A moment bootstrap for the spinless t–V model on the cubic lattice of linked octahedra at n = 3/4

Spinless fermions move on an infinite three-dimensional lattice with sites A, B, C, D, E and F in each cell. Each cell's bonds, with the far end's cell offset in brackets, are of two types:
  α: A–B, A–C, A–E, A–F, B–C, B–D, B–F, C–D, C–E, D–E, D–F, E–F
  β: A–D(1,0,0), B–E(0,1,0), C–F(0,0,1)
Each site has five bonds.

  H = Σ_bonds [−t T_ij + V n_i n_j],

with T_ij = c†_i c_j + h.c. and n_i = c†_i c_i. Here t = 1 and V = 0.5. There are n = 3/4 fermions per site, or 9/2 per cell, and e is the ground-state energy per site. Which families of operators raise the lower bound on e most?

Bounds on e are rounded outwards (lower ones down, upper ones up), and a tiny safety margin can shift even round values. Gaps and percentages come from the rounded bounds.

For any operators O_a, the matrix ⟨O_a† O_b⟩ is positive semidefinite. The expectation values (moments) of a ground state averaged over the symmetries of H obey this. So the least energy of all symmetric moments that do, and that have the given density, is a lower bound, which a sum of squares certifies. Sites are named by position, so B100 is site B of cell (1,0,0). The equation of motion
  [c(A000), H] = −[c(B000) + c(C000) + c(E000) + c(F000) + c(D100)] + 0.5 [n(B000) + n(C000) + n(E000) + n(F000) + n(D100)] c(A000)
suggests which O to try.

Positive density matrices on single bonds, kept throughout, give e ≥ −0.62501. At that optimum the amplitudes g = ⟨c†_i c_j⟩ around a site have Σg² = 5 × 0.250² ≈ 0.313, above Pauli's limit ⟨n⟩(1 − ⟨n⟩) = 0.750 × 0.250 ≈ 0.188. Operators are taken from windows: those of radius 0 to 3, counted in bonds, around the sites A000 B000 C000 D000 hold 4, 10, 28 and 56 sites. Taking as O every c_i and c†_i in the largest window gives −0.01735. With windows of radius 0, 1, 2 and 3 this bound is −0.12501, −0.05423, −0.03035 and −0.01735.

Upper bounds come from trial states. Uncorrelated sites, filled at random, have energy 45/64. A Hartree–Fock state with about equal densities on all sites gives e ≤ 0.05557. Separate rods holding 13/15 of the bonds, in matrix-product states of bond dimension 50, give e ≤ 0.13241. A gap is the distance from a lower bound to 0.05557, relative to the energy 45/64 − 0.05557 ≈ 0.64756 gained over the uncorrelated sites.

Each round now tries every remaining family and keeps the best. One-site operators fill the window of radius 3, and the others that of radius 2, which has 50 bonds. Here a pair i, j is a bond; a triple i, j, k is any three connected sites; l is two bonds from i; ñ_i = n_i − ½. Adjoints are included. The 7-site ρ is the density matrix of the sites A000 B000 C000 D000 E000 F000 F001. A ground state also has ⟨[H, O]⟩ = 0, which is tried for number-conserving O of low degree whose equation needs no new moments. Each entry is the rise of the rounded lower bound, in percent of the distance 0.07292 from −0.01735 to the upper bound, and 0 stands for anything under 0.05.
family | new moments at first | round 1 | round 2 | round 3 | round 4
{n_i, c†_i c_j} | 221 | 28.6 | 5.0 | 0 | 0
c_i c_j | 53 | 38.6 | 0 | 0 | 0
ñ_i c_j | 321 | 60.6 | kept | kept | kept
ñ_i ñ_j | 54 | 0 | 0 | 0 | 0
c_i c_j c_k | 212 | 0 | 0 | 0.1 | 0
c†_i c_l | 115 | 0 | 0 | 0 | 0
c_i c_l | 58 | 0 | 0 | 0 | 0
ñ_i c_l | 381 | 0 | 9.8 | kept | kept
7-site ρ | 237 | 57.2 | 8.6 | 0.4 | kept
⟨[H, O]⟩ = 0 | 0 | no equations | 0.5 | 0.2 | 0.2
Once ñ_i c_j is in, the gain from ñ_i c_l grows from 0% to 9.8%. Once ñ_i c_j is in, the gain from ⟨[H, O]⟩ = 0 grows from 0% to 0.5%. Most of what 7-site ρ offered in round 1 is also supplied by ñ_i c_j. Most of what c_i c_j offered in round 1 is also supplied by ñ_i c_j.

In the ladder each row adds to those above it. The last columns are some uncertified means at one optimum. Sums and limits use their unrounded values.
added | moments | largest matrix | seconds for this solve alone | lower bound | gap | T_ij on α | n_i n_j on α | T_ij on β | n_i n_j on β | Σg² | Pauli's limit
bonds only | 5 | 2 | <0.1 | −0.62501 | 105% | 0.500 | 0.500 | 0.500 | 0.500 | 0.313 | 0.188
c_i | 49 | 56 | 0.1 | −0.01735 | 11% | 0.226 | 0.500 | 0.379 | 0.500 | 0.087 | 0.188
ñ_i c_j | 370 | 156 | 1 | 0.02687 | 4.4% | 0.224 | 0.534 | 0.375 | 0.510 | 0.085 | 0.188
ñ_i c_l | 1055 | 258 | 16 | 0.03400 | 3.3% | 0.224 | 0.544 | 0.382 | 0.517 | 0.087 | 0.188
7-site ρ | 1235 | 258 | 18 | 0.03431 | 3.3% | 0.224 | 0.544 | 0.383 | 0.518 | 0.087 | 0.188
⟨[H, O]⟩ = 0 | 1235 | 258 | 27 | 0.03444 | 3.3% | 0.225 | 0.544 | 0.379 | 0.518 | 0.086 | 0.188
all the others at once | 2311 | 309 | 43 | 0.03453 | 3.2% | 0.225 | 0.544 | 0.380 | 0.519 | 0.087 | 0.188

From the bound 0.03444 after round 4, leaving out c_i costs 0.02284; ñ_i c_j costs 0.00699; ñ_i c_l costs 0.00114; 7-site ρ costs 0.00033; ⟨[H, O]⟩ = 0 costs 0.00013.

The gap 0.02104 of the best bound splits among the terms of H by the difference of their uncertified means:
term | coefficient per site | mean in the bound | in the best trial state | part of the gap
T_ij on α bonds | −2 | 0.22486 | 0.22205 | 0.0056
n_i n_j on α bonds | 1 | 0.54434 | 0.55017 | 0.0058
T_ij on β bonds | −0.5 | 0.37956 | 0.36556 | 0.0070
n_i n_j on β bonds | 0.25 | 0.51876 | 0.52909 | 0.0026

Result: 0.03453 ≤ e ≤ 0.05557, a gap of 3.2%.